Stability against breakup of p p π⁻ μ⁻

Four point charges move in continuous three-dimensional space, with H = Σ pᵢ²/2mᵢ + Σᵢ<ⱼ qᵢqⱼ/rᵢⱼ and ħ = 1. Particles 1 to 4 are p, p, π⁻, μ⁻, with charges +1, +1, −1, −1 and masses 8.88, 8.88, 1.321, 1 in muon masses, so that energies are in muonic hartree. Only Coulomb forces act, and nothing decays. E is the bottom of the spectrum, at zero total momentum, with identical particles symmetric in space. Labels such as 13 name groups of particles. Is there a bound state, and by how much?

All bounds are rounded outwards (lower ones down, upper ones up), with T and the required −V rounded up. Percentages come from the printed numbers and, except the first trial function's, are rounded down.

By the HVZ theorem the continuum starts at the lowest breakup into two fragments. A trial energy proves binding only against lower bounds on those. A fragment with no attraction counts as 0, and a pair with attraction −g/r and ν = 1/mᵢ + 1/mⱼ has −g²/(2ν). Triples are bounded below by a verified local energy (Barta) or by their pairs. Upper bounds come from Gaussians or from their own breakups. Rounded outwards:
13 (p π⁻), 23: g = 1, ν = 1/8.88 + 1/1.321, energy [−0.57497, −0.57496]
14 (p μ⁻), 24: g = 1, ν = 1/8.88 + 1, energy [−0.44940, −0.44939]
123 (p p π⁻): [−0.62927, −0.62737], at least 9.1% below its pair 13
124 (p p μ⁻): [−0.49590, −0.49438], at least 10% below its pair 14
134 (p π⁻ μ⁻), 234: [−0.57663, −0.57496], not shown to be below its pair 13

The breakups, up to symmetry, are:
fragments | their charges | energy
13 + 24 | 0, 0 | [−1.02437, −1.02435]
123 + 4 | +1, −1 | [−0.62927, −0.62737]
134 + 2 | −1, +1 | [−0.57663, −0.57496]
124 + 3 | +1, −1 | [−0.49590, −0.49438]
12 + 34 | +2, −2 | 0
The lowest is 13 + 24.

A first trial function is exp(−Σ aᵢⱼrᵢⱼ²), with a₁₃ = a₂₃ = 0.17, a₁₄ = a₂₄ = 0.094 and the rest zero. Its kinetic energy is (3/2)Σaν ≈ (3/2)(2 × 0.17 × 0.8696 + 2 × 0.094 × 1.113) ≈ 0.757. Each ⟨1/r⟩ is √(8/(πΩ)), where Ω is the pair's resistance in a network of conductances aᵢⱼ: Ω₁₂ = 7.576, Ω₁₃ = Ω₂₃ = 4.835, Ω₁₄ = Ω₂₄ = 7.213, Ω₃₄ = 8.260. The potential energy is 0.5798 − 2 × 0.7257 − 2 × 0.5942 + 0.5552 ≈ −1.505. The total, about −0.748, is 27% short of −1.02437.

Sums of such Gaussians, symmetrized and with every aᵢⱼ locally optimized as a random search adds terms, under a growing cap on their widths, give in ball arithmetic the upper bounds U. Margins are relative, and rounded down.
Gaussians | U | margin below −1.02437 | seconds
1 | −0.883 | −13.9% | 0.03
3 | −1.015 | −0.915% | 0.08
8 | −1.074 | 4.84% | 0.3
20 | −1.09236 | 6.63% | 1
60 | −1.09534 | 6.92% | 2.8
200 | −1.09560 | 6.95% | 14

U first passes −1.02437 with eight Gaussians. The system is bound, by at least 0.0712. A separate comparison with the clamped-nuclei curve of H₂ gives E ≥ −1.2931, so the binding energy is at most 0.269.

In the last trial state (⟨1/r⟩ is rounded so as to raise the energy, and ⟨r⟩ is uncertified):
pairs | qᵢqⱼ | ⟨1/r⟩ | ⟨r⟩ | ⟨r⟩ of the pair alone
12 | +1 | 0.56299 | 2.10 | –
13, 23 | −1 | 0.89050 | 1.74 | 1.30
14, 24 | −1 | 0.73646 | 2.03 | 1.67
34 | +1 | 0.49976 | 2.59 | –
Its potential energy is thus V ≤ −2.1911, and its kinetic energy is found to be T ≤ 0.70540/m₁ + 0.70540/m₂ + 0.68285/m₃ + 0.41982/m₄. For other masses the same state, best dilated, gives E ≤ −V²/(4T). That proves binding if it's below each breakup whose fragments don't have opposite charges, since a 1/r tail binds any that do. For example:
change | T | E ≤ | those breakups ≥ | verdict
m₁ × 0.8 | 1.1155 | −1.0759 | −1.0133 (14 + 23) | bound
m₁ × 1.25 | 1.0798 | −1.1115 | −1.0397 (13 + 24) | bound
m₃ × 0.8 | 1.2249 | −0.9798 | −0.9216 (13 + 24) | bound
m₃ × 1.25 | 0.99223 | −1.2096 | −1.1456 (13 + 24) | bound
m₄ × 0.8 | 1.2006 | −0.9996 | −0.9420 (13 + 24) | bound
m₄ × 1.25 | 1.0117 | −1.1863 | −1.1229 (13 + 24) | bound
m₁ and m₂ × 0.8 | 1.1354 | −1.0570 | −0.9953 (13 + 24) | bound
m₁ and m₂ × 1.25 | 1.0639 | −1.1281 | −1.0490 (13 + 24) | bound
At the original masses it's enough that −V ≥ 2.1189 > √(4 × 1.0957 × 1.02437). The repulsions add up to at most 1.063 and can only raise thresholds, so they could all be 6.7% stronger.

Suppose that only one level of the trial state's symmetry lay below ρ = −1.02437, which isn't proved. With the state's variance of 0.0223 and ρ − U ≥ 0.0712, Temple's inequality would give E ≥ −1.0956044 − 0.0223/0.0712 ≥ −1.409, no better than −1.2931. A further calculation, which weights the residual by the inverse kinetic energy (Lehmann and Goerisch), would give −1.095942. Without the hypothesis, this shows only that some level lies between that value and ρ.